Free energy of the Ising ferromagnet in a field on the medial trellis lattice

The infinite medial trellis lattice has sites A to E in each cell (x,y). The bonds are A–B, A–B(1,0), A–D(1,−1), A–E(0,−1), B–C, B–C(−1,0), C–D, C–E, D–E, D–E(−1,0) and their translates, where a bare letter means cell 0. Each site has a spin + or −, and δᵢⱼ is 1 for equal spins and 0 otherwise, while uᵢ is 1 for + and 0 for −. The Boltzmann weight has a factor (5/3)^δᵢⱼ for each bond and (3/2)^uᵢ for each site. Up to a shift of the energy's zero, that is H = −ΣJσᵢσⱼ − hΣσᵢ with βJ = 0.255 and βh = 0.203. Z sums these weights on a box of N sites with free boundaries. Bound p = lim (ln Z)/N, which is −βf per site.

Bounds are rounded outwards (lower ones down, upper ones up). Gaps and percentages come from the printed numbers.

Give the states +, − independent probabilities (7/8, 1/8) on every site. By Gibbs–Bogoliubov, p is at least any state's entropy plus its mean log weight, here 0.3768 + (25/16) ln(5/3) + (7/8) ln(3/2), so p ≥ 1.5297.

Order the sites by y, then x, then letter, and write the weight as a product of one factor W per site, which depends on that site and on a few earlier ones, its shield. Summing over the last site turns its W into a number R(shield), and so on backwards, so each site multiplies Z by between min R and max R. Moving a positive factor from some sites in one W to their translates in another leaves p unchanged, and can make R more even. Each site is numbered 0, and its shield 1, 2, … is the first k of its list, but always includes those before the semicolon, with which it interacts.
A: D(1,−1), E(0,−1); A(−1,0), C(−1,0), D(2,−1), E(1,−1), E(−1,0), D(3,−1), E(2,−1)
B: A, C(−1,0), A(−1,0); E(−1,0), D(2,−1), E(1,−1), D(3,−1), E(2,−1), D(−1,0)
C: B; E(−1,0), A, D(2,−1), E(1,−1), D(3,−1), E(2,−1), D(−1,0), E(−2,0)
D: C, E(−1,0); D(−1,0), E(−2,0), A, D(2,−1), E(1,−1), D(−2,0), E(−3,0)
E: D, C; A, E(−1,0), D(2,−1), E(1,−1), D(3,−1), E(2,−1), D(−1,0)

With nothing moved, only the sites that interact with site 0 matter.
A: W = (5/3)^(δ₀₁ + δ₀₂) · (3/2)^u₀, so R(++) = 25/6 + 1 = 31/6, R(+−) = R(−+) = 5/2 + 5/3 = 25/6, R(−−) = 3/2 + 25/9 = 77/18.
B: W = (5/3)^(δ₀₁ + δ₀₂ + δ₀₃) · (3/2)^u₀, so R(+++) = 125/18 + 1 = 143/18, R(++−) = R(+−+) = R(−++) = 25/6 + 5/3 = 35/6, R(+−−) = R(−+−) = R(−−+) = 5/2 + 25/9 = 95/18, R(−−−) = 3/2 + 125/27 = 331/54.
C: W = (5/3)^δ₀₁ · (3/2)^u₀, so R(+) = 5/2 + 1 = 7/2, R(−) = 3/2 + 5/3 = 19/6.
D: W = (5/3)^(δ₀₁ + δ₀₂) · (3/2)^u₀, so R(++) = 25/6 + 1 = 31/6, R(+−) = R(−+) = 5/2 + 5/3 = 25/6, R(−−) = 3/2 + 25/9 = 77/18.
E: W = (5/3)^(δ₀₁ + δ₀₂) · (3/2)^u₀, so R(++) = 25/6 + 1 = 31/6, R(+−) = R(−+) = 5/2 + 5/3 = 25/6, R(−−) = 3/2 + 25/9 = 77/18.
Hence 25/6 × 95/18 × 19/6 × 25/6 × 25/6 ≤ e^(5p) ≤ 31/6 × 143/18 × 7/2 × 31/6 × 31/6, and 1.419 ≤ p ≤ 1.651.

At k = 1, move factors from 1 of A to 0 of D; 2 of A to 0 of E; 1 of B to 0 of A; 3 of B to 0 of A; 1 of C to 0 of B; 1 of D to 0 of C; 2 of D to 0 of E; 2 of E to 0 of C and 1 of E to 0 of D.
A: W = (5/3)^(δ₀₁ + δ₀₂) · (3/2)^u₀ · (5/6)^(−2u₀ + u₁ + u₂), so R(++) = 25/6 + 25/36 = 175/36, R(+−) = R(−+) = 3 + 25/18 = 79/18, R(−−) = 54/25 + 25/9 = 1111/225.
B: W = (5/3)^(δ₀₁ + δ₀₂ + δ₀₃) · (3/2)^u₀ · (5/6)^(−u₀ + u₁ + u₃), so R(+++) = 625/108 + 25/36 = 175/27, R(++−) = R(−++) = 25/6 + 25/18 = 50/9, R(+−+) = 125/36 + 125/108 = 125/27, R(+−−) = R(−−+) = 5/2 + 125/54 = 130/27, R(−+−) = 3 + 25/9 = 52/9, R(−−−) = 9/5 + 125/27 = 868/135.
C: W = (5/3)^δ₀₁ · (3/2)^u₀ · (5/6)^(−2u₀ + u₁), so R(+) = 3 + 5/6 = 23/6, R(−) = 54/25 + 5/3 = 287/75.
D: W = (5/3)^(δ₀₁ + δ₀₂) · (3/2)^u₀ · (6/5)^(2u₀ − u₁ − u₂), so R(++) = 25/6 + 25/36 = 175/36, R(+−) = R(−+) = 3 + 25/18 = 79/18, R(−−) = 54/25 + 25/9 = 1111/225.
E: W = (5/3)^(δ₀₁ + δ₀₂) · (3/2)^u₀ · (6/5)^(2u₀ − u₁ − u₂), so R(++) = 25/6 + 25/36 = 175/36, R(+−) = R(−+) = 3 + 25/18 = 79/18, R(−−) = 54/25 + 25/9 = 1111/225.
Hence 79/18 × 125/27 × 287/75 × 79/18 × 79/18 ≤ e^(5p) ≤ 1111/225 × 175/27 × 23/6 × 1111/225 × 1111/225, and 1.462 ≤ p ≤ 1.601.

Next, arbitrary moved factors are optimized for each side separately, the lower one by a local search. The upper bound is then the Markov entropy decomposition, which replaces the entropy per site by that of a site given its shield. Gaps are relative to Δ = p − 1.4067, the gain over uniformly random states, which is 0.146 at the midpoint of the best bounds.
k | shield states | p ≥ | p ≤ | gap/Δ | time
1 | 22 | 1.546 | 1.584 | 26% | 0.2 s
2 | 24 | 1.547 | 1.575 | 19% | 0.2 s
3 | 40 | 1.549 | 1.562 | 8.9% | 0.2 s
4 | 80 | 1.5510 | 1.5557 | 3.2% | 0.3 s
5 | 160 | 1.5515 | 1.5542 | 1.8% | 0.3 s
6 | 320 | 1.5518 | 1.5531 | 0.89% | 0.5 s
7 | 640 | 1.55209 | 1.55244 | 0.24% | 1 s
8 | 1,280 | 1.55212 | 1.55236 | 0.16% | 4 s
9 | 2,560 | 1.552162 | 1.552248 | 0.059% | 14 s

The Bethe approximation, 1.5495, lies 1.8% of Δ below the best lower bound. At k = 6, the upper bound is 1.651 with nothing moved, 1.5930 with one-site factors, 1.5538 with pairs and 1.5531 with triples, as with all factors.

The local distribution that attains the k = 9 upper bound has, uncertified, ⟨δᵢⱼ⟩ = 0.758 and ⟨uᵢ⟩ = 0.809, against 0.781 and 0.875 in the product state. With the weight (3/2)^(uᵢ) changed to w^(uᵢ), w = 25/17 gives p ≤ 1.536309 and w = 153/100 gives p ≤ 1.568348. As p is convex in ln w, with slope ⟨uᵢ⟩, chords to p ≥ 1.552162 prove 0.800 ≤ ⟨uᵢ⟩ ≤ 0.818, averaged over sites.